Moment bounds for a dimer of corner-sharing t₂g ions with five electrons

The cluster has six orbitals and five electrons, with model parameters in eV:
- ions A and B: orbitals xz, yz and xy at ε = 0; U = 1.5, J = 0.3
Each atom has Σ εᵢnᵢ + U Σ nᵢ↑nᵢ↓, plus Kanamori's (U − 5J/2)nᵢnⱼ − 2J Sᵢ·Sⱼ + J(c†ᵢ↑c†ᵢ↓cⱼ↓cⱼ↑ + h.c.) for each pair of its orbitals. The hopping −t Σσ (c†ᵢσ cⱼσ + h.c.) has t = 0.1 for A(xz)–B(xz) and A(yz)–B(yz).

E(S) is this finite model's lowest energy with total spin S, measured from 2.4 eV, the rounded minimum without hopping. Do high-degree operators on single atoms or bilinears between atoms give the better lower bound?

Bounds are rounded outwards (lower ones down, upper ones up, after a tiny safety margin that can shift even round values). Gaps and percentages come from the printed numbers.

Writing n(s) for n electrons with spin s, the interacting atoms have these lowest energies at and near their fillings:
- A and B: 1(1/2) at 0; 2(0) at 1.2; 2(1) at 0.6; 3(1/2) at 2.7; 3(3/2) at 1.8; 4(0) at 5.7; 4(1) at 5.1

Without hopping, a lowest state has 2(1) on A and 3(3/2) on B, at 0.6 + 1.8. With it, numerical eigenvectors give E(1/2) ≤ −0.0596, E(3/2) ≤ −0.0832 and E(5/2) ≤ −0.0999. For certified lower bounds we minimize ⟨H⟩ over symmetric moments that make ⟨X†Y⟩ positive semidefinite for X and Y in one list for the whole cluster, in a state annihilated by Σnᵢ − 5, by the total Sᶻ − S and S⁺, and by operators that lead to an impossible sector. The list always has 1, c, c† and the bilinears within each atom.

One route adds the bilinears between atoms, which gives the D, Q and G conditions. The other makes each interacting atom's density matrix positive, and adds the spin-½ parts of its cubic operators c†cc and quintic ones c†c†ccc, with adjoints, in which just one orbital, a hopping one, appears an odd number of times. For example, with A's orbitals numbered in order, the commutator of c₁↑ with that atom's energy is 1.5n₁↓c₁↑ + 0.6n₂↑c₁↑ + 0.9n₂↓c₁↑ − 0.3S⁻₂c₁↓ + 0.3c†₁↓c₂↓c₂↑ + 0.6n₃↑c₁↑ + 0.9n₃↓c₁↑ − 0.3S⁻₃c₁↓ + 0.3c†₁↓c₃↓c₃↑. Spin dressing adds Sᶻc↑ + S⁻c↓, with an ion's spin and another atom's hopping electron.

constraints | moments for each S | seconds | E(1/2) ≥ | E(3/2) ≥ | E(5/2) ≥ | gap/|E(3/2)|
atomic density matrices | 90, 90, 90 | 0.3 | −0.401 | −0.243 | −0.1001 | 192%
those + cubic | 160, 160, 160 | 0.5 | −0.161 | −0.1540 | −0.1001 | 85%
those + cubic + quintic | 844, 844, 844 | 12 | −0.1571 | −0.1478 | −0.1001 | 78%
DQG | 70, 70, 70 | 0.4 | −0.192 | −0.187 | −0.1001 | 125%
DQG + atomic density matrices | 108, 108, 108 | 0.5 | −0.0771 | −0.0873 | −0.1001 | 4.9%
both routes | 848, 848, 848 | 13 | −0.0714 | −0.0854 | −0.1001 | 2.6%
both + spin dressing | 928, 928, 928 | 20 | −0.0693 | −0.0854 | −0.1001 | 2.6%

For the quartet, which hopping takes down to −0.0832 eV, DQG leaves 1.6 times the gap that the atomic route does. The trial states put the quartet 16.7 meV above the sextet, and the table proves at least 14.5 meV. These are some uncertified optimal moments for S = 3/2, each rounded on its own, where a hop is Σσ (c†c + h.c.).

mean of | first row | with cubic | DQG | last row | trial state, symmetrized
electrons in A(xz) | 0.750 | 0.750 | 0.752 | 0.750 | 0.750
electrons in A(xy) | 1.000 | 1.000 | 0.997 | 1.000 | 1.000
spin squared on A | 2.861 | 2.853 | 2.802 | 2.850 | 2.854
hop A(xz)–B(xz) | 1.254 | 0.841 | 0.351 | 0.515 | 0.498
spin product of A and B | −0.986 | −0.978 | −0.927 | −0.976 | −0.979

Scaling every hopping changes the comparison as follows, leaving out S = 5/2 (within 1 meV throughout).

S | factor | E(S) ≤ | with cubic | gap | DQG | gap
1/2 | 0.25 | −0.0099 | −0.0362 | 266% | −0.153 | 1445%
1/2 | 0.5 | −0.0232 | −0.0752 | 224% | −0.161 | 594%
1/2 | 2 | −0.1683 | −0.355 | 111% | −0.307 | 82%
1/2 | 4 | −0.5119 | −0.821 | 60% | −0.684 | 34%
3/2 | 0.25 | −0.0177 | −0.0357 | 102% | −0.153 | 764%
3/2 | 0.5 | −0.0374 | −0.0734 | 96% | −0.160 | 328%
3/2 | 2 | −0.1994 | −0.334 | 68% | −0.2826 | 42%
3/2 | 4 | −0.5323 | −0.747 | 40% | −0.5926 | 11%